Effective mass along ∇x from the ground state's density, in a base-centred orthorhombic lattice with space group C222₁

In the infinite continuum, H = −∇² + (∇²√ρ)/√ρ has ground state √ρ, where

ρ = 1 − 0.4 C₁ + 0.5 C₂ − 0.4 C₃
C₁ = cos x cos y
C₂ = cos x sin y sin z
C₃ = sin 2x cos z

The coordinates are the phases of the reciprocal basis vectors, in which ∇² = ∂x² + 1.5∂y² + 0.5∂z². For small k along ∇x the lowest band is φ|k|². Bound φ = m/m*, which is also a mean-field condensate's superfluid fraction at this density.

Bounds are rounded outwards (lower ones down, upper ones up). Percentages come from the printed numbers.

For periodic u, the state √ρ exp(iκ(x + u)) has energy κ²J, where J = ⟨ρ|∇(x + u)|²⟩ is a mean over the cell. The best u is exact to order κ², so φ = min J. Subdividing the cell proves 0.28 ≤ ρ ≤ 1.72, so φ ≥ 0.28. By Cauchy–Schwarz, any conserved current also gives a lower bound. A uniform one gives φ ≥ 1/⟨1/ρ⟩ ≥ 0.86, and straight streamlines (Leggett) the mean of each line's harmonic mean, φ ≥ 0.86. At fixed x, ρ averages to 1, so no u(x) improves on φ ≤ 1.

Any u has a residual r = ∇·ρ∇(x + u), and correcting it would lower J by exactly ⟨r (−∇·ρ∇)⁻¹ r⟩. Replacing ρ there by its extremes puts the minimum between J − R/0.28 and J − R/1.72, where R = ⟨r (−∇²)⁻¹ r⟩. These 14 waves are needed, with −∇²f = tf:

wave | t | mean square
f₁ = sin x cos y | 2.5 | 1/4
f₂ = sin x sin y sin z | 3 | 1/8
f₃ = cos 2x cos z | 4.5 | 1/4
f₄ = cos x cos y cos z | 3 | 1/8
f₅ = sin 2x | 4 | 1/2
f₆ = cos x sin y sin 2z | 4.5 | 1/8
f₇ = sin 2x cos 2z | 6 | 1/4
f₈ = sin 2x cos 2y | 10 | 1/4
f₉ = sin 2x sin 2y sin z | 10.5 | 1/8
f₁₀ = cos 3x cos y cos z | 11 | 1/8
f₁₁ = sin 2x cos 2y cos 2z | 12 | 1/8
f₁₂ = cos 3x sin y sin 2z | 12.5 | 1/8
f₁₃ = sin 4x | 16 | 1/2
f₁₄ = sin 4x cos 2z | 18 | 1/4

∇x·∇C₁ = −f₁, ∇x·∇C₂ = −f₂ and ∇x·∇C₃ = 2 f₃. So u = 0 has r = 0.4 f₁ − 0.5 f₂ − 0.8 f₃ and R = 0.4²×(1/4)/2.5 + 0.5²×(1/8)/3 + 0.8²×(1/4)/4.5 ≈ 0.06197, giving 0.778 ≤ φ ≤ 0.964, which gains nothing from below. Next vary u in f₁, f₂ and f₃.

−∇·(C₁∇f₁) = (1/2) f₅ + (5/4) f₈
−∇·(C₂∇f₁) = (5/4) f₉
−∇·(C₃∇f₁) = (1/4) f₄ − (9/4) f₁₀
−∇·(C₁∇f₂) = (11/8) f₉
−∇·(C₂∇f₂) = (1/4) f₅ − (3/8) f₇ − (5/8) f₈ + (3/4) f₁₁
−∇·(C₃∇f₂) = (3/8) f₆ − (11/8) f₁₂
−∇·(C₁∇f₃) = (5/4) f₄ + (13/4) f₁₀
−∇·(C₂∇f₃) = (3/4) f₆ + (7/4) f₁₂
−∇·(C₃∇f₃) = 2 f₁₃ + (9/4) f₁₄

With coefficients c₁, c₂ and c₃, J = 1 − 0.2 c₁ + 0.125 c₂ + 0.4 c₃ + 0.625 c₁² + 0.375 c₂² + 1.125 c₃². Near its minimum, u = 0.16 f₁ − 0.17 f₂ − 0.18 f₃ has J ≈ 0.9380 and
r = 0.01 f₂ + 0.01 f₃ − 0.074 f₄ + 0.05325 f₅ + 0.042 f₆ − 0.031875 f₇ + 0.026875 f₈ − 0.1935 f₉ − 0.378 f₁₀ + 0.06375 f₁₁ + 0.251 f₁₂ − 0.144 f₁₃ − 0.162 f₁₄.
Then R ≈ 0.00446 (its largest parts being 36% from f₁₀, 15% from f₁₃ and 14% from f₁₂), so 0.922 ≤ φ ≤ 0.936. The best u has the symmetry of ∇x·∇ρ, and all such waves up to a cutoff give:

symmetrized waves in u | J ≤ | φ ≥ | φ ≤ | width/(1 − φ) | time
9 with t ≤ 4.5 | 0.938 | 0.923 | 0.936 | 19% | 1 ms
22 with t ≤ 10.5 | 0.937 | 0.924 | 0.935 | 16% | 1 ms
51 with t ≤ 18.5 | 0.9331 | 0.9318 | 0.9329 | 1.6% | 2 ms
115 with t ≤ 32.5 | 0.93275 | 0.93244 | 0.93270 | 0.39% | 3 ms
254 with t ≤ 56 | 0.932644 | 0.932615 | 0.932639 | 0.036% | 7 ms
477 with t ≤ 86.5 | 0.9326336 | 0.9326304 | 0.9326331 | 0.0040% | 14 ms

So 1.0722330 ≤ m*/m ≤ 1.0722362. Second order in ρ − 1 gives 1 − 0.06197, which is provably too high, by about 8.0% of 1 − φ. Along ∇y, φ lies in [0.9576, 0.9577], so that direction is lighter. Along ∇z, φ lies in [0.9896, 0.9897], so that direction is lighter.

Changing the modulation gives:

ρ | second order | certified φ
1 − 0.2 C₁ + 0.25 C₂ − 0.2 C₃ | 0.9845 | [0.9842, 0.9843]
1 + 0.5 C₂ − 0.4 C₃ | 0.9540 | [0.9519, 0.9520]
1 − 0.4 C₁ − 0.4 C₃ | 0.9484 | [0.9447, 0.9448]
1 − 0.4 C₁ + 0.5 C₂ | 0.9736 | [0.9725, 0.9726]